Completing the square for a sextic potential in three dimensions

(a) A particle in three dimensions has H = −∇² + V with V = 4r⁶ − r⁴/2 − 4r² (ħ²/2m = 1). E₀ is its lowest energy with angular momentum ℓ = 3. Bound E₀ from below by factorizing H, and from above by a trial state.
(b) As in (a), with V = 4r⁶ − 2r⁴ − 4r².
(c) As in (a), with V = 4r⁶ − 4r⁴ − 4r².

Bounds are rounded outwards (lower ones down, upper ones up). Gaps, and the percentages by which bounds miss, come from the rounded numbers as printed.

(a) Writing ψ = r³Yf(r), with Y a spherical harmonic, makes f a radial function in 9 dimensions, with ∇²f = f″ + 8f′/r and weight r⁸.

For real W(r), integrating ‖f′ + Wf‖² by parts gives H = A†A + U, with A = d/dr + W and U = V + div W − W², where div W = W′ + 8W/r (it is enough to treat f that vanish near r = 0). As A†A ≥ 0, E₀ ≥ inf U, and a number lies under U if the difference can be written with no negative term.

With W = ar, U = 4r⁶ − r⁴/2 − (a² + 4)r² + 9a, and inf U is largest near a = 3.63. For W = 4r,
  div W = 36 and W² = 16r²
  U = 4r⁶ − r⁴/2 − 20r² + 36
  U − 484/27 = 4r⁶ − r⁴/2 − 20r² + 488/27 = (r² − 4/3)²(4r² + 61/6) ≥ 0
so E₀ ≥ 484/27 > 17.92.

With W = br³ + a, U = (4 − b²)r⁶ − r⁴/2 − 2abr³ + (11b − 4)r² − a² + 8a/r, and inf U is largest near a = 1.74 and b = 1.96. For W = 39r³/20 + 7/4,
  div W = 429r²/20 + 14/r and W² = 1521r⁶/400 + 273r³/40 + 49/16
  U = 79r⁶/400 − r⁴/2 − 273r³/40 + 349r²/20 − 49/16 + 14/r
  r(U − 85/4) = 79r⁷/400 − r⁵/2 − 273r⁴/40 + 349r³/20 − 389r/16 + 14 = (r − 1)²[r(r − 2)²(79r²/400 + 237r/200 + 1617/400) + (879/200)(r − 3/2)² + 121r/400 + 89/800] + (361/100)(r − 20/19)² ≥ 0
so E₀ ≥ 85/4 = 21.25.

Upper bound. The mean energy of any trial state is at least E₀. Take f = φ = r² e^(−3r²), so that f′/φ = 2/r − 6r. Averaging over the normalized φ², ⟨rⁿ⁺²⟩/⟨rⁿ⟩ = (n + 13)/12, so ⟨1/r²⟩ = 12/11, ⟨r²⟩ = 13/12, ⟨r⁴⟩ = 65/48 and ⟨r⁶⟩ = 1105/576. Then
  kinetic = ⟨36r² − 24 + 4/r²⟩ = 39 − 24 + 48/11 = 213/11
  potential = ⟨4r⁶ − r⁴/2 − 4r²⟩ = 1105/144 − 65/96 − 13/3 = 767/288
and E₀ ≤ 213/11 + 767/288 = 69781/3168 < 22.03.

So 21.25 ≤ E₀ ≤ 22.03, a gap of 3.3% of the height above the bottom of the well (23.5). Numerically (uncertified) E₀ ≈ 21.791. On the same scale the lower bounds 17.92 and 21.25 miss it by 16% and 2.3%, and the upper by 1.0%. In the numerical state, and for the last W, ⟨A†A⟩ makes up 6% of E₀ − 85/4 and ⟨U − 85/4⟩ the other 94%.

(b) With W = ar, U = 4r⁶ − 2r⁴ − (a² + 4)r² + 9a, and inf U is largest near a = 3.41. For W = 3r,
  div W = 27 and W² = 9r²
  U = 4r⁶ − 2r⁴ − 13r² + 27
  U − 123/8 = 4r⁶ − 2r⁴ − 13r² + 93/8 = 4r²(r² − 5/4)² + 8(r² − 77/64)² + 23/512 ≥ 0
so E₀ ≥ 123/8 > 15.37.

Upper bound. Take f = φ = r^(5/2) e^(−3r²), so that f′/φ = 5/(2r) − 6r. Averaging over the normalized φ², ⟨rⁿ⁺²⟩/⟨rⁿ⟩ = (n + 14)/12, so ⟨1/r²⟩ = 1, ⟨r²⟩ = 7/6, ⟨r⁴⟩ = 14/9 and ⟨r⁶⟩ = 7/3. Then
  kinetic = ⟨36r² − 30 + 25/(4r²)⟩ = 42 − 30 + 25/4 = 73/4
  potential = ⟨4r⁶ − 2r⁴ − 4r²⟩ = 28/3 − 28/9 − 14/3 = 14/9
and E₀ ≤ 73/4 + 14/9 = 713/36 < 19.81.

So 15.37 ≤ E₀ ≤ 19.81, a gap of 20% of the height above the bottom of the well (22.0). Numerically (uncertified) E₀ ≈ 19.535. On the same scale the lower bound misses it by 19%, and the upper by 1.3%. In the numerical state, ⟨A†A⟩ makes up 33% of E₀ − 123/8 and ⟨U − 123/8⟩ the other 67%.

(c) With W = ar, U = 4r⁶ − 4r⁴ − (a² + 4)r² + 9a, and inf U is largest near a = 3.10. For W = 3r,
  div W = 27 and W² = 9r²
  U = 4r⁶ − 4r⁴ − 13r² + 27
  U − 95/8 = 4r⁶ − 4r⁴ − 13r² + 121/8 = 4r²(r² − 3/2)² + 8(r² − 11/8)² ≥ 0
so E₀ ≥ 95/8 > 11.8.

Upper bound. Take f = φ = r² e^(−5r²/2), so that f′/φ = 2/r − 5r. Averaging over the normalized φ², ⟨rⁿ⁺²⟩/⟨rⁿ⟩ = (n + 13)/10, so ⟨1/r²⟩ = 10/11, ⟨r²⟩ = 13/10, ⟨r⁴⟩ = 39/20 and ⟨r⁶⟩ = 663/200. Then
  kinetic = ⟨25r² − 20 + 4/r²⟩ = 65/2 − 20 + 40/11 = 355/22
  potential = ⟨4r⁶ − 4r⁴ − 4r²⟩ = 663/50 − 39/5 − 26/5 = 13/50
and E₀ ≤ 355/22 + 13/50 = 4509/275 < 16.4.

So 11.8 ≤ E₀ ≤ 16.4, a gap of 23% of the height above the bottom of the well (20.1). Numerically (uncertified) E₀ ≈ 16.09. On the same scale the lower bound misses it by 21%, and the upper by 1.5%. In the numerical state, ⟨A†A⟩ makes up 24% of E₀ − 95/8 and ⟨U − 95/8⟩ the other 76%.